Density-matrix bounds for singlet SbH₂⁺ as H1–Sb–H2 bends, (6e, 6o)

The model geometry, chosen for the singlet, is C2v, with these bond lengths in Å: each Sb–H 1.72. Angle: H1–Sb–H2 90°. From there the angle H1–Sb–H2 is set to θ = 75°, 90°, 105°, 120°, 135°, 150°, 165° and 180°. At each point H is the Coulomb Hamiltonian of 6 electrons in the 6 natural orbitals of a ¹A₁ CASSCF/def2-SVP (core potential on Sb) solution, with 9 inner orbitals (4 a₁, 1 a₂, 2 b₁, 2 b₂) kept full. This finite model is defined by its integrals in double precision, and its lower bounds say nothing about the continuum.

Orbitals at 90° (C2v labels; main atomic weights):
1 (a₁): σ(Sb–H); Sb 5s 50%, H 1s 36%
2 (b₂): σ(Sb–H); H 1s 52%, Sb 5p 45%
3 (a₁): on Sb; Sb 5p 51%, Sb 5s 37%
4 (b₁): Sb 5pπ
5 (b₂): σ*(Sb–H); Sb 5p 51%, H 1s 46%
6 (a₁): σ*(Sb–H); H 1s 50%, Sb 5p 35%

E(θ) is H's lowest singlet eigenvalue, in millihartree (mEh) from −240.090 hartree. The correlation energy will mean its depth below the restricted Hartree–Fock solution of H that is reached from Φ, the closed-shell determinant of these orbitals with most weight in that state. How do the lower bounds hold up along this path, and do MP2 or coupled cluster fall below them?

Energy bounds are rounded outwards (lower ones down, upper ones up), and MP2, CCSD and CCSD(T) energies towards E. The bounds' gaps, and the percentages that follow, come from the printed numbers.

⟨H⟩ is linear in the one- and two-electron density matrices (the moments), so its minimum under conditions that every state obeys is a lower bound, here certified in interval arithmetic. The minimizing moments are called the optimum. With annihilators a, occupations n = a†a and their total N, ⟨B†B⟩ ≥ 0 for any linear combination B of monomials aa (D), a†a† (Q) or a†a (G). For aaa (T1) or a†aa (T2), the three-electron terms cancel in ⟨B†B + BB†⟩ ≥ 0. The moments are spin-invariant, and obey the sum rules ⟨X(N − 6)⟩ = ⟨XS_z⟩ = 0 for X = 1 or a†a.

Full CI gives the trial state Ψ (¹A₁), which is numerically exact, so the gaps below are the lower bounds' own slack.
θ | natural occupations | weight of Φ | correlation energy | E ≤
75° | 1.98 1.95 1.94 0.05 0.05 0.03 | 0.94 | 55.4 | −47.835
90° | 1.98 1.96 1.93 0.05 0.04 0.03 | 0.94 | 53.9 | −54.409
105° | 1.98 1.96 1.93 0.06 0.04 0.03 | 0.93 | 54.6 | −50.872
120° | 1.98 1.96 1.92 0.07 0.05 0.03 | 0.93 | 56.8 | −38.067
135° | 1.97 1.96 1.90 0.08 0.06 0.03 | 0.92 | 60.6 | −16.953
150° | 1.97 1.95 1.88 0.10 0.08 0.03 | 0.90 | 65.7 | 11.100
165° | 1.96 1.94 1.81 0.15 0.11 0.03 | 0.86 | 71.2 | 43.909
180° | 1.98 1.92 1.08 0.90 0.09 0.02 | 0.51 | 73.1 | 74.289

Lower bounds, with each gap as a share of the correlation energy:
θ | DQ | DQG | DQG+T1 | DQG+T1+T2
75° | −87.3 (71%) | −50.98 (5.7%) | −48.446 (1.1%) | −47.853 (0.032%)
90° | −88.2 (63%) | −57.68 (6.1%) | −55.023 (1.1%) | −54.428 (0.035%)
105° | −89.3 (70%) | −54.85 (7.3%) | −51.796 (1.7%) | −50.895 (0.042%)
120° | −82.7 (79%) | −42.54 (7.9%) | −39.188 (2.0%) | −38.097 (0.053%)
135° | −66.5 (82%) | −21.84 (8.1%) | −18.231 (2.1%) | −16.992 (0.064%)
150° | −42.1 (81%) | 5.44 (8.6%) | 9.673 (2.2%) | 11.039 (0.093%)
165° | −12.4 (79%) | 37.02 (9.7%) | 42.201 (2.4%) | 43.794 (0.16%)
180° | −3.8 (107%) | 67.52 (9.3%) | 72.963 (1.8%) | 74.204 (0.12%)
mean seconds | 0.03 | 0.07 | 0.1 | 0.4

Next is the DQG optimum, uncertified. An eigenvalue is the least value of a condition's mean square over B with coefficients of norm 1 (– if above −10⁻⁵).
θ | DQG gap | largest difference from Ψ's occupations | T1 eigenvalue | T2 eigenvalue | gap closed by T1
75° | 3.145 | 0.0060 | −0.0043 | −0.0070 | 81%
90° | 3.271 | 0.0079 | −0.0059 | −0.0077 | 81%
105° | 3.978 | 0.012 | −0.0071 | −0.010 | 77%
120° | 4.473 | 0.014 | −0.0082 | −0.011 | 75%
135° | 4.887 | 0.018 | −0.0086 | −0.012 | 74%
150° | 5.66 | 0.021 | −0.0090 | −0.015 | 75%
165° | 6.889 | 0.031 | −0.011 | −0.017 | 75%
180° | 6.769 | 0.078 | −0.022 | −0.033 | 80%

At 90°, Ψ has the leading weights |222000⟩ 0.938, |220200⟩ 0.022, |211011⟩ 0.0079 (digits are occupations of that point's natural orbitals, in order). The DQG optimum violates T2, for example on orbitals 1 [σ(Sb–H)] and 5, 6 [σ*(Sb–H)]. Take B₁ = a†₆↓a₅↑a₁↓ and B₂ = a†₅↓a₆↑a₁↓ (braces are anticommutators).
rounded mean of | Ψ | DQG
{B₁†, B₁} = n₁↓n₅↑(1−n₆↓) + (1−n₁↓)(1−n₅↑)n₆↓ = n₆↓ + n₁↓n₅↑ − n₁↓n₆↓ − n₅↑n₆↓ | 0.0137 | 0.0166
{B₂†, B₂} = n₁↓(1−n₅↓)n₆↑ + (1−n₁↓)n₅↓(1−n₆↑) | 0.0066 | 0.0017
{B₁†, B₂} = −[n₁↓ + (1−n₁↓)]a†₅↑a†₅↓a₆↓a₆↑ = −a†₅↑a†₅↓a₆↓a₆↑ | −0.0092 | −0.0088
In the last column the cross term's size exceeds the Cauchy–Schwarz limit √(0.0166×0.0017) = 0.0053. For B = B₁ + 2B₂, ⟨B†B + BB†⟩ = 0.0166 + 4×0.0017 − 4×0.0088 = −0.0118, against 0.0033 in Ψ. Alone, this 2×2 block gives E ≥ −57.37, closing 9.5% of the gap.

That optimum also violates T1, for example on orbitals 2 [σ(Sb–H)], 3 [on Sb] and 5, 6 [σ*(Sb–H)]. Take B₁ = a₃↓a₃↑a₂↑, B₂ = a₆↓a₆↑a₂↑ and B₃ = a₅↓a₅↑a₂↑.
rounded mean of | Ψ | DQG
{B₁†, B₁} = n₂↑n₃↑n₃↓ + (1−n₂↑)(1−n₃↑)(1−n₃↓) = 1 − n₂↑ − n₃↑ − n₃↓ + n₂↑n₃↑ + n₂↑n₃↓ + n₃↑n₃↓ | 0.9449 | 0.9514
{B₂†, B₂} = n₂↑n₆↑n₆↓ + (1−n₂↑)(1−n₆↑)(1−n₆↓) | 0.0121 | 0.0131
{B₃†, B₃} = n₂↑n₅↑n₅↓ + (1−n₂↑)(1−n₅↑)(1−n₅↓) | 0.0082 | 0.0049
{B₁†, B₂} = [n₂↑ + (1−n₂↑)]a†₃↑a†₃↓a₆↓a₆↑ = a†₃↑a†₃↓a₆↓a₆↑ | −0.0293 | −0.0181
{B₁†, B₃} = [n₂↑ + (1−n₂↑)]a†₃↑a†₃↓a₅↓a₅↑ = a†₃↑a†₃↓a₅↓a₅↑ | −0.0537 | −0.0735
{B₂†, B₃} = [n₂↑ + (1−n₂↑)]a†₆↑a†₆↓a₅↓a₅↑ = a†₆↑a†₆↓a₅↓a₅↑ | 0.0092 | 0.0088
For B = B₁ − 4B₂ + 9B₃, the last column gives ⟨B†B + BB†⟩ = 0.9514 + 16×0.0131 + 81×0.0049 + 8×0.0181 − 18×0.0735 − 72×0.0088 = −0.2539, against 0.4081 in Ψ. Alone, this 3×3 block gives E ≥ −57.40, closing 8.6% of the gap.

At 165°, where the DQG gap is largest in mEh, Ψ has the leading weights |222000⟩ 0.861, |220200⟩ 0.063, |202020⟩ 0.014. The DQG optimum violates T1, for example on orbitals 2 [σ(Sb–H)] and 5, 6 [σ*(Sb–H)]. For B = a₆↑a₅↑a₂↑, {B†, B} = n₂↑n₅↑n₆↑ + (1−n₂↑)(1−n₅↑)(1−n₆↑) = 1 − n₂↑ − n₅↑ − n₆↑ + n₂↑n₅↑ + n₂↑n₆↑ + n₅↑n₆↑ has the rounded mean 0.000 in Ψ, but −0.006 in that optimum. Alone, this inequality gives E ≥ 37.85, closing 12% of the gap.

That optimum also violates T2, for example on orbitals 1 [σ(Sb–H)], 3 [on Sb] and 5 [σ*(Sb–H)]. Take B₁ = a†₃↓a₅↑a₁↑ and B₂ = a†₁↓a₅↑a₁↑.
rounded mean of | Ψ | DQG
{B₁†, B₁} = n₁↑(1−n₃↓)n₅↑ + (1−n₁↑)n₃↓(1−n₅↑) = n₃↓ − n₁↑n₃↓ + n₁↑n₅↑ − n₃↓n₅↑ | 0.020 | 0.021
{B₂†, B₂} = n₁↑(1−n₁↓)n₅↑ + (1−n₁↑)n₁↓(1−n₅↑) | 0.013 | 0.007
{B₁†, B₂} = −[n₁↑n₅↑ − (1−n₁↑)(1−n₅↑)]a†₁↓a₃↓ = (1 − n₁↑ − n₅↑)a†₁↓a₃↓ | 0.012 | 0.020
In the last column the cross term's size exceeds the Cauchy–Schwarz limit √(0.021×0.007) = 0.012. For B = B₁ − B₂, ⟨B†B + BB†⟩ = 0.021 + 0.007 − 2×0.020 = −0.012, against 0.009 in Ψ. Alone, this 2×2 block gives E ≥ 37.45, closing 6.2% of the gap.

At 180°, Ψ has the leading weights |222000⟩ 0.512, |220200⟩ 0.429, |202020⟩ 0.014. The DQG optimum violates T2, for example on orbitals 1 [σ(Sb–H)], 3 [π on Sb] and 5 [σ*(Sb–H)]. Take B₁ = a†₃↓a₅↑a₁↑ and B₂ = a†₁↓a₅↑a₁↑.
rounded mean of | Ψ | DQG
{B₁†, B₁} = n₁↑(1−n₃↓)n₅↑ + (1−n₁↑)n₃↓(1−n₅↑) = n₃↓ − n₁↑n₃↓ + n₁↑n₅↑ − n₃↓n₅↑ | 0.020 | 0.031
{B₂†, B₂} = n₁↑(1−n₁↓)n₅↑ + (1−n₁↑)n₁↓(1−n₅↑) | 0.006 | 0.000
{B₁†, B₂} = −[n₁↑n₅↑ − (1−n₁↑)(1−n₅↑)]a†₁↓a₃↓ = (1 − n₁↑ − n₅↑)a†₁↓a₃↓ | −0.004 | −0.016
In the last column B₂ has a mean square of about zero, which by Cauchy–Schwarz leaves no room for such a cross term. For B = B₁ + 2B₂, ⟨B†B + BB†⟩ = 0.031 + 4×0.000 − 4×0.016 = −0.033, against 0.028 in Ψ. Alone, this 2×2 block, the better of two tried, gives E ≥ 67.98, closing 6.8% of the gap.

MP2, CCSD (iterated from the CISD amplitudes) and CCSD(T) are floating-point values for the same H, on the restricted Hartree–Fock solution that Φ relaxes to.
θ | HOMO–LUMO gap (hartree) | MP2 | CCSD | CCSD(T)
75° | 0.48 | −26.3 | −47.740 | −47.775
90° | 0.46 | −33.2 | −54.298 | −54.349
105° | 0.44 | −29.2 | −50.713 | −50.799
120° | 0.42 | −15.0 | −37.85 | −37.978
135° | 0.40 | 8.5 | −16.66 | −16.842
150° | 0.37 | 40.2 | 11.48 | 11.249
165° | 0.32 | 78.0 | 44.48 | 44.15
180° | 0.25 | 115.7 | 75.86 | 75.29
All the values shown lie above the upper bounds, and so above E.

One point's lower bound and another's upper bound enclose E(180°) − E(90°), which the trial energies put at 128.698.
conditions | at least | at most | width over that
DQG | 67.52 − (−54.409) = 121.929 | 74.289 − (−57.68) = 131.969 | 7.8%
DQG+T1 | 72.963 − (−54.409) = 127.372 | 74.289 − (−55.023) = 129.312 | 1.5%
DQG+T1+T2 | 74.204 − (−54.409) = 128.613 | 74.289 − (−54.428) = 128.717 | 0.081%
DQG+T1 proves that 90° is the lowest of these points in this orbital space, whereas DQG cannot rule out 105°.